Bounds on the magnetization curve of the spin-1 Heisenberg antiferromagnet on the star lattice, J = (1, 1)

Spins 1 sit on the infinite star lattice (3.12²). Its 2D cell has six sites (A1 to A6), and A6(0,−1) is A6 shifted by (0,−1) cells. Each cell's nine bonds form two symmetry classes:
class 1, J₁ = 1: A1–A2, A1–A3, A2–A3, A4–A5, A4–A6, A5–A6 (making triangles)
class 2, J₂ = 1: A1–A6(0,−1), A2–A4, A3–A5(−1,0) (making dimers)
H = Σ J Sᵢ·Sⱼ − h Σ Sᶻᵢ counts each bond once, with ħ = 1. Bound the ground-state energy per site e at every h ≥ 0, and the field h* at which all spins become polarized.

Decimal bounds and ranges are rounded outwards (lower ends down, upper ends up). Gaps come from the rounded bounds.

Let c₁, c₂ be the mean of ⟨S·S⟩ over each class, and m that of ⟨Sᶻ⟩. Then e = c₁ + (1/2)c₂ − hm. A piece with total spin T has Tᶻ ≤ T, so any rising line under its levels, plotted against T, is an operator inequality in Tᶻ. Averaged over the piece's symmetry copies, it holds for these means in any state. S₁, S₂, … are a piece's spins as listed, and a sum of spins shares its letter with its quantum number.

The bond A1–A2 has levels −2, −1, 1 at T = 0, 1, 2, so c₁ ≥ max[−2, 2m − 2, 4m − 3].
The bond A1–A6(0,−1) likewise gives c₂ ≥ max[−2, 2m − 2, 4m − 3].
(a) On the triangle {A1, A2, A3}, T = S₁+S₂+S₃ gives S₁·S₂ + S₁·S₃ + S₂·S₃ = (1/2)T(T+1) − 3. Its lowest level for each T is −3, −2, 0, 3 at T = 0, 1, 2, 3, and Tᶻ averages to 3m. So
  3c₁ ≥ max[−3, 3m − 3, 6m − 4, 9m − 6].
(b) On the tailed triangle {A1, A6(0,−1), A2, A3}, K = S₃+S₄, L = S₂+K and T = S₁+L give 2S₁·L + S₃·S₄ = T(T+1) − L(L+1) + (1/2)K(K+1) − 4. Its lowest level for each T is −6, −7, −7, −1, 7 at T = 0, 1, 2, 3, 4, and Tᶻ averages to 4m. So
  5c₁ + 2c₂ ≥ max[−7, 24m − 19, 32m − 25].

Minimizing e under these, with c₁ ≤ 1, c₂ ≤ 1 and |m| ≤ 1, gives a broken line:
h | optimal c₁, c₂ | optimal m | e ≥
0 to 1/5 | −3/5, −2 | 0 | −8/5
1/5 to 2 | −7/9, −14/9 | 2/9 | −14/9 − (2/9)h
2 to 3 | −2/3, −4/3 | 1/3 | −4/3 − (1/3)h
3 to 4 | −1/3, −1 | 1/2 | −5/6 − (1/2)h
4 to 5 | 0, −1/3 | 2/3 | −1/6 − (2/3)h
above 5 | 1, 1 | 1 | 3/2 − h
As e is concave in h, and its slope is at least −1, only the corners need proof, each by a positive combination of the inequalities. For example:
  h = 0: e = (1/10)c₂ + (1/5)(5c₁ + 2c₂) ≥ −1/5 − 7/5 = −8/5
  h = 3: e = (1/2)(c₂ − 2m) + (c₁ − 2m) ≥ −1 − 4/3 = −7/3
  h = 5: e = (1/2)(c₂ − 4m) + (c₁ − 3m) ≥ −3/2 − 2 = −7/2

Trial states give upper bounds. In the cone state the spins have azimuth 0° at A1, 120° at A2, 240° at A3, 300° at A4, 60° at A5, 180° at A6 in every cell, and one polar angle θ. So e ≤ −sin²θ + (3/2) cos²θ − h cos θ, which is least at cos θ = (1/5)h, up to 1.
State 1 has each class-1 triangle at its lowest level with T = Tᶻ = 0: c₁ = −1, c₂ = 0 and m = 0, so e ≤ −1.
State 2 has all spins up: c₁ = 1, c₂ = 1 and m = 1, so e ≤ 3/2 − h.

The pieces are added one at a time below. Gaps are relative to 1.000, the size of the trial energy at h = 0. The last column is what the inequalities allow once e is at most the trial energy, before that is rounded.
h | e ≥ from bonds | with (a) | with (b) | e ≤ | gap | m over its saturated value
0 | −3.000 | −2.000 | −1.600 | −1.000 (state 1) | 60% | ≤ 0.45
1 | −3.000 | −2.000 | −1.778 | −1.100 (cone) | 68% | ≤ 0.58
2 | −3.000 | −2.000 | −2.000 | −1.400 (cone) | 60% | ≤ 0.70
3 | −3.000 | −2.334 | −2.334 | −1.900 (cone) | 43% | 0.10 to 0.80
4 | −3.500 | −2.834 | −2.834 | −2.600 (cone) | 23% | 0.30 to 0.90

Above h = 5 the lower bound equals the polarized state's energy, so h* ≤ 5. The cone is lower than that state up to h = 5. So h* = 5 exactly.